Whole electrons as constraints: H₃NOH⁺ as the N–O bond stretches, (6e, 6o)

The model geometry is Cs, with these bond lengths in Å: N–O 1.38; N–H1, N–H2 1.03; N–H3 1.03; O–H4 0.97. Angles: H3–N–O 105°, H1–N–O 113°, H4–O–N 109°. Dihedrals: H1–N–O–H4 63°, H3–N–O–H4 180°. From there N–O is set to r = 1.38, 2.8, 3.4 and 4.4 Å, the pieces moving rigidly. At each point H is the Coulomb Hamiltonian of 6 electrons in the 6 active orbitals of a ¹A′ CASSCF/cc-pVDZ solution, with 6 inner orbitals (5 a′, 1 a″) kept full. This finite model is defined by its integrals in double precision, and its lower bounds say nothing about the continuum.

The active orbitals are rotated to diagonalize their Löwdin population on one side of the bond, A (N, H1, H2 and H3), assigned to A if that exceeds ½, and made natural within each side. At 4.4 Å, A has orbitals 1, 2, 3, 4 and 5 of these (Cs labels):
1 (a′): σ(N–H1, N–H2); N 2p 37%, H1/H2 1s 31%, N 2s 29%
2 (a″): σ(N–H1, N–H2); N 2p 66%, H1/H2 1s 32%
3 (a′): N 2p
4 (a″): σ*(N–H1, N–H2); H1/H2 1s 62%, N 2p 30%
5 (a′): σ*(N–H1, N–H2); H1/H2 1s 58%, N 2p 16%
6 (a′): O 2p

E(r) is H's lowest singlet eigenvalue, in millihartree (mEh) from −131.410 hartree, and the stretching energy is E(4.4 Å) − E(1.38 Å). Do the density-matrix lower bounds share out fractions of an electron, and what does it buy to forbid that?

Energy bounds are rounded outwards (lower ones down, upper ones up). The gaps and percentages that follow come from the printed numbers.

⟨H⟩ is linear in the one- and two-electron density matrices (the moments), so its minimum under conditions that every state obeys is a lower bound, here certified in interval arithmetic. The minimizing moments are called the optimum. With annihilators a, occupations n = a†a and their total N, ⟨B†B⟩ ≥ 0 for any linear combination B of monomials aa (D), a†a† (Q) or a†a (G). For aaa (T1) or a†aa (T2), the three-electron terms cancel in ⟨B†B + BB†⟩ ≥ 0. The moments are spin-invariant, and obey the sum rules ⟨X(N − 6)⟩ = ⟨XS_z⟩ = 0 for X = 1 or a†a.

A count K, meaning a sum of occupations with integer coefficients, has integer eigenvalues, so ⟨(K − j)(K − j − 1)⟩ ≥ 0 for every whole j. This cut is linear in the moments. It says that if ⟨K⟩ has the fractional part f, then K's variance is at least f(1 − f), where G only asks for 0.

Full CI gives a numerically exact trial state Ψ, and a stretching energy of 115.215 mEh. Each lower bound below is followed by its gap to the trial energy, as a share of that. N_A counts the active electrons on A, and is listed by its mean and variance (rounded and uncertified).
r | E ≤ | N_A in Ψ | E ≥ by DQG | its N_A | E ≥ by DQG+T1+T2 | its N_A
1.38 Å | −0.314 | 4.936, 0.380 | −5.23 (4.3%) | 4.936, 0.376 | −0.448 (0.12%) | 4.936, 0.380
2.8 Å | 106.354 | 5.014, 0.020 | 99.85 (5.6%) | 5.014, 0.020 | 106.241 (0.098%) | 5.015, 0.020
3.4 Å | 112.396 | 5.002, 0.002 | 106.00 (5.6%) | 5.002, 0.002 | 112.311 (0.074%) | 5.002, 0.002
4.4 Å | 114.901 | 5.000, 0.000 | 108.54 (5.5%) | 5.000, 0.000 | 114.825 (0.066%) | 5.000, 0.000
At 4.4 Å neither optimum clearly breaks the cut for N_A, but other counts can still be too sharp.

At 4.4 Å, Ψ has the leading weights |221001⟩ 0.979, |111111⟩ 0.0073, |201201⟩ 0.0051, |021021⟩ 0.0037 (digits are occupations), and the mean occupations 1.98, 1.98, 1.00, 0.02, 0.02, 1.00. The DQG optimum has 1.98, 1.98, 1.00, 0.02, 0.02, 1.00. A search over coefficients 0 and ±1 now adds, at first one at a time, cuts that are violated by over 0.001 (n with no arrow counts both spins). Each line describes the optimum under the cuts above it, only the first few are shown, and a sum marked ≈ was taken before rounding. From DQG, each line's cut is the best of up to six tried.

From DQG, where E ≥ 108.54:
K = n₃ + n₄↑ + n₅↑ − n₅↓ − n₆ has the mean 0.0124 and the variance 0.0098, below 0.0124×0.9876 = 0.0122 (in Ψ, 0.0105 and 0.0141). Imposing ⟨K(K − 1)⟩ ≥ 0 gains next to nothing.
K = n₁ + n₃ + n₅↑ − n₆ has the mean 1.9901 and the variance 0.0082, below 0.9901×0.0099 = 0.0098 (in Ψ, 1.9921 and 0.0115). Imposing ⟨(K − 1)(K − 2)⟩ ≥ 0 gains next to nothing.

The lower bounds after up to 8 such cuts each, with the share of each gap that the cut for N_A alone closes, and that all of them close (– if the search found none violated by over 0.001 at the start, or there was no gap):
r | DQG and cuts | N_A alone | all cuts | DQG+T1+T2 and cuts | N_A alone | all cuts
1.38 Å | −5.16 (4.2%) | – | 1.4% | −0.448 (0.12%) | – | –
2.8 Å | 99.85 (5.6%) | – | – | 106.241 (0.098%) | – | –
3.4 Å | 106.01 (5.5%) | – | 0.2% | 112.311 (0.074%) | – | –
4.4 Å | 108.57 (5.5%) | – | 0.5% | 114.825 (0.066%) | – | –

At 4.4 Å, DQG with cuts (2.7 s, the whole search included) is still looser than DQG+T1+T2 without (1.2 s). In this orbital space the stretching energy is at least 108.54 − (−0.314) = 108.854 mEh by DQG, and at least 114.825 − (−0.314) = 115.139 by DQG+T1+T2.